Consistent marginals for the spin-1 XXZ chain with single-ion anisotropy and rhombic anisotropy

Each site n ∈ ℤ has a spin Sₙ of length 1 (ħ = 1), and

H = Σₙ [SˣₙSˣₙ₊₁ + SʸₙSʸₙ₊₁ + 3 SᶻₙSᶻₙ₊₁ − (Sᶻₙ)² − 0.1 [(Sˣₙ)² − (Sʸₙ)²]].

Bound the ground-state energy per site, e, by requiring a cluster's density matrix to look translation invariant.

Gaps and percentages come from the printed, rounded numbers, unless stated otherwise.

On S₁S₂S₃, sharing each term equally among its copies gives

K = (1/2) (Sˣ₁Sˣ₂ + Sʸ₁Sʸ₂ + Sˣ₂Sˣ₃ + Sʸ₂Sʸ₃) + (3/2) (Sᶻ₁Sᶻ₂ + Sᶻ₂Sᶻ₃) − (1/3) [(Sᶻ₁)² + (Sᶻ₂)² + (Sᶻ₃)²] − (1/30) [(Sˣ₁)² − (Sʸ₁)² + (Sˣ₂)² − (Sʸ₂)² + (Sˣ₃)² − (Sʸ₃)²],

whose translates add up to H. The sectors of K begin at −4.144202 for even parity of the number of steps down from all spins up and −2.768 for odd. So e ≥ −4.1443 (bounds are verified and rounded outwards). Averaged over translations, the true state has the same reduced density matrix (marginal) on S₁S₂ and S₂S₃, and minimizing ⟨K⟩ under that condition raises the bound to −4.1119. To see what matters, each row below requires one more operator to have the same mean on all its copies in the cluster. Each was picked for its gain and simplicity, from up to 13 tried at that step.

operator | copies' means in the previous optimal density matrix | e ≥ | part of the full gain so far
(Sᶻₙ)² | 0.979, 0.961, 0.979 | −4.1135 | 95%
(Sˣₙ)² − (Sʸₙ)² | 0.068, 0.025, 0.068 | −4.1119 | 100%

The multipliers of these conditions add terms that cancel between translates. Rounded, they give the certificate

K′ = 0.5 (Sˣ₁Sˣ₂ + Sʸ₁Sʸ₂) + 0.5 (Sˣ₂Sˣ₃ + Sʸ₂Sʸ₃) + 1.5 Sᶻ₁Sᶻ₂ + 1.5 Sᶻ₂Sᶻ₃ + (Sᶻ₁)² − 3 (Sᶻ₂)² + (Sᶻ₃)² − 0.1 [(Sˣ₂)² − (Sʸ₂)²].

The sectors of K′ begin at −4.1119 for even parity and −3.848 for odd. So e ≥ −4.1119.

On S₁…S₄, equal shares give −4.1277, and equal marginals on S₁S₂S₃ and S₂S₃S₄ give −4.0991.

operator | copies' means in the previous optimal density matrix | e ≥ | part of the full gain so far | lost if only this row is dropped (from unrounded values)
SᶻₙSᶻₙ₊₁ | −0.969, −0.947, −0.969 | −4.1072 | 72% | 0.3%
(Sᶻₙ)² | 0.987, 0.978, 0.978, 0.987 | −4.1030 | 86% | 28%
SˣₙSˣₙ₊₁ | −0.122, −0.092, −0.122 | −4.0991 | 100% | 13%

Rounded, the multipliers of these conditions give

K″ = 0.35 (Sˣ₁Sˣ₂ + Sʸ₁Sʸ₂) + 0.3 (Sˣ₂Sˣ₃ + Sʸ₂Sʸ₃) + 0.35 (Sˣ₃Sˣ₄ + Sʸ₃Sʸ₄) + 0.85 Sᶻ₁Sᶻ₂ + 1.3 Sᶻ₂Sᶻ₃ + 0.85 Sᶻ₃Sᶻ₄ + 0.7 (Sᶻ₁)² − 1.2 (Sᶻ₂)² − 1.2 (Sᶻ₃)² + 0.7 (Sᶻ₄)² − 0.05 [(Sˣ₂)² − (Sʸ₂)²] − 0.05 [(Sˣ₃)² − (Sʸ₃)²] − 0.2 Sˣ₁Sˣ₂ + 0.4 Sˣ₂Sˣ₃ − 0.2 Sˣ₃Sˣ₄.

The sectors of K″ begin at −4.1001 for even parity and −3.974 for odd. So e ≥ −4.1001. The last row's −4.0991 uses the multipliers before rounding, in a separate certificate.

Matrix-product states of bond dimension χ give e ≤ −4.0920 (χ = 2), −4.09277 (χ = 4) and −4.09279 (χ = 8 to 32). The best product state found has −4.00083, so the correlation energy is about 0.09196. The table's three lower bounds impose no condition, equal means for the terms of H, and equal marginals. The gap from the third to −4.09279 is given relative to the correlation energy.

cluster | states | no condition | terms of H | marginals | gap | time
S₁S₂ | 9 | −4.451 | −4.451 | −4.451 | 390% | 0.03 s
S₁S₂S₃ | 27 | −4.1443 | −4.1119 | −4.1119 | 21% | 0.04 s
S₁…S₄ | 81 | −4.1277 | −4.0991 | −4.0991 | 6.9% | 0.09 s
S₁…S₅ | 243 | −4.116 | −4.09378 | −4.09366 | 0.95% | 2 s

Hence −4.09366 ≤ e ≤ −4.09279. The lower bound comes from the marginals on S₁…S₅, by a separate certificate that is not printed. On S₁…S₅, operators outside H close 12% of the gap left at −4.09378.

uncertified mean | optimum on 3 spins | on 5 | trial state
SˣₙSˣₙ₊₁ + SʸₙSʸₙ₊₁ | −0.239 | −0.190 | −0.186
SᶻₙSᶻₙ₊₁ | −0.964 | −0.973 | −0.974
(Sᶻₙ)² | 0.977 | 0.982 | 0.983
(Sˣₙ)² − (Sʸₙ)² | 0.046 | 0.018 | 0.017

The optimum has entropy under 0.01 bits on S₁S₂S₃ but 1.14 on S₁S₂, a drop that no translation-invariant state can have. On S₁…S₅ the drop is 1.1 bits.